Intermediate Hamiltonians for an algebraic well

In the continuum in three dimensions, H = −∇² + V(r) (ħ = 1, mass ½), with V(r) = −4/(1 + r²)^(3/2). Bound the lowest level E with ℓ = 0, by splitting off a solvable Coulomb Hamiltonian H₀ and projecting the rest on N functions. Errors, in brackets, are relative to the binding energy.

Bounds are rounded outwards (lower ones down, upper ones up), and the Sturmians' κ and Z in the safe direction. Errors come from the printed numbers.

Write H = H₀ + W with W > 0. By Cauchy–Schwarz, W ≥ Σ|i⟩(B⁻¹)ᵢⱼ⟨j| for any N functions, where Bᵢⱼ = ⟨i|1/W|j⟩. Bazley takes H₀'s lowest eigenstates, so the levels are bounded below by those of an N×N matrix, but capped at the first level of H₀ that is left out. Ritz's upper bound uses ⟨i|W|j⟩ in place of B⁻¹. Integrals and eigenvalues are enclosed in interval arithmetic, and errors are measured from the middle of a validated node count's interval. The tables give that matrix's lowest eigenvalue, the cap, and the resulting bounds.

For ℓ = 0, −0.24448 < E < −0.24447. The base potential −1.6/r leaves W = 1.6/r − 4/(1 + r²)^(3/2). H₀'s levels begin −0.64, −0.16 and −16/225, and its first two reduced radial functions are r e^(−4r/5) and (1 − 2r/5)r e^(−2r/5). In the first, ⟨1/W⟩ ≈ 3.61557, whose inverse 0.276582 replaces ⟨W⟩ ≈ 0.407683. For N = 2, with normalized functions, B ≈ [[3.61557, 0.184936], [0.184936, 5.12028]] and B⁻¹ ≈ [[0.277093, −0.0100082], [−0.0100082, 0.195663]].
N | matrix's lowest | cap | lower | Ritz
1 | −0.3634 | −0.16 | −0.364 (49%) | −0.232 (5.1%)
2 | −0.3632 | −16/225 | −0.364 (49%) | −0.233 (4.7%)
3 | −0.36302 | −0.04 | −0.364 (49%) | −0.234 (4.3%)
4 | −0.3630 | −0.0256 | −0.363 (48%) | −0.234 (4.3%)
6 | −0.3629 | −16/1225 | −0.363 (48%) | −0.234 (4.3%)

The deeper base −1.8/r, tuned for N = 6, has the levels −0.81, −0.2025 and −0.09. In its lowest state, ⟨1/W⟩ ≈ 2.080356, whose inverse 0.480687 replaces ⟨W⟩ ≈ 0.602123. For N = 2, with normalized functions, B ≈ [[2.080356, −0.1239213], [−0.1239213, 3.978914]] and B⁻¹ ≈ [[0.481580, 0.0149986], [0.0149986, 0.251792]].
N | matrix's lowest | cap | lower | Ritz
1 | −0.3293 | −0.2025 | −0.330 (35%) | −0.207 (15%)
2 | −0.32901 | −0.09 | −0.330 (35%) | −0.219 (10%)
3 | −0.3290 | −81/1600 | −0.329 (35%) | −0.220 (10%)
4 | −0.3290 | −0.0324 | −0.329 (35%) | −0.220 (10%)
6 | −0.3289 | −81/4900 | −0.329 (35%) | −0.220 (10%)

Bound Coulomb states are not complete, but the Sturmians Sₙ, which are r e^(−κr) times Laguerre polynomials orthonormal in the weight 1/r, are. With a base −Z/r, they make H₀ + κ² diagonal, with entries 2κ(n + 1) − Z for n = 0, 1, …. Projecting W on Sₙ/r then proves E ≥ −κ² if that diagonal plus B⁻¹ is positive, and no omitted entry is negative. Any Z ≥ 1.6 keeps W positive, and Z is taken about as large as the omitted entries allow. The Ritz column uses its own κ, at which −κ² is its result. For N = 1, κ = 0.538 and Z = 2.15 give the entries −1.074 and 0.002, and B⁻¹ ≈ 1.07420 lifts the first to 0.00020. For N = 2, κ = 0.513 and Z = 3 give the entries −1.974, −0.948 and 0.078. Then B ≈ [[0.4946332, 0.08612319], [0.08612319, 0.4296562]], and the sum [[0.120811, −0.419898], [−0.419898, 1.46361]] has determinant 0.00051.
N | κ | Z | lower | Sturmian Ritz | time
1 | 0.538 | 2.15 | −0.290 (19%) | none found | 0.1 s
2 | 0.513 | 3 | −0.264 (8.0%) | −0.221 (9.6%) | 0.6 s
3 | 0.504 | 4 | −0.2541 (3.9%) | −0.2363 (3.3%) | 0.9 s
4 | 0.5001 | 4.9 | −0.2502 (2.3%) | −0.2368 (3.1%) | 1.2 s
6 | 0.4961 | 6.9 | −0.2462 (0.71%) | −0.2387 (2.4%) | 1.8 s
From below, one Sturmian beats the best result with six bound states.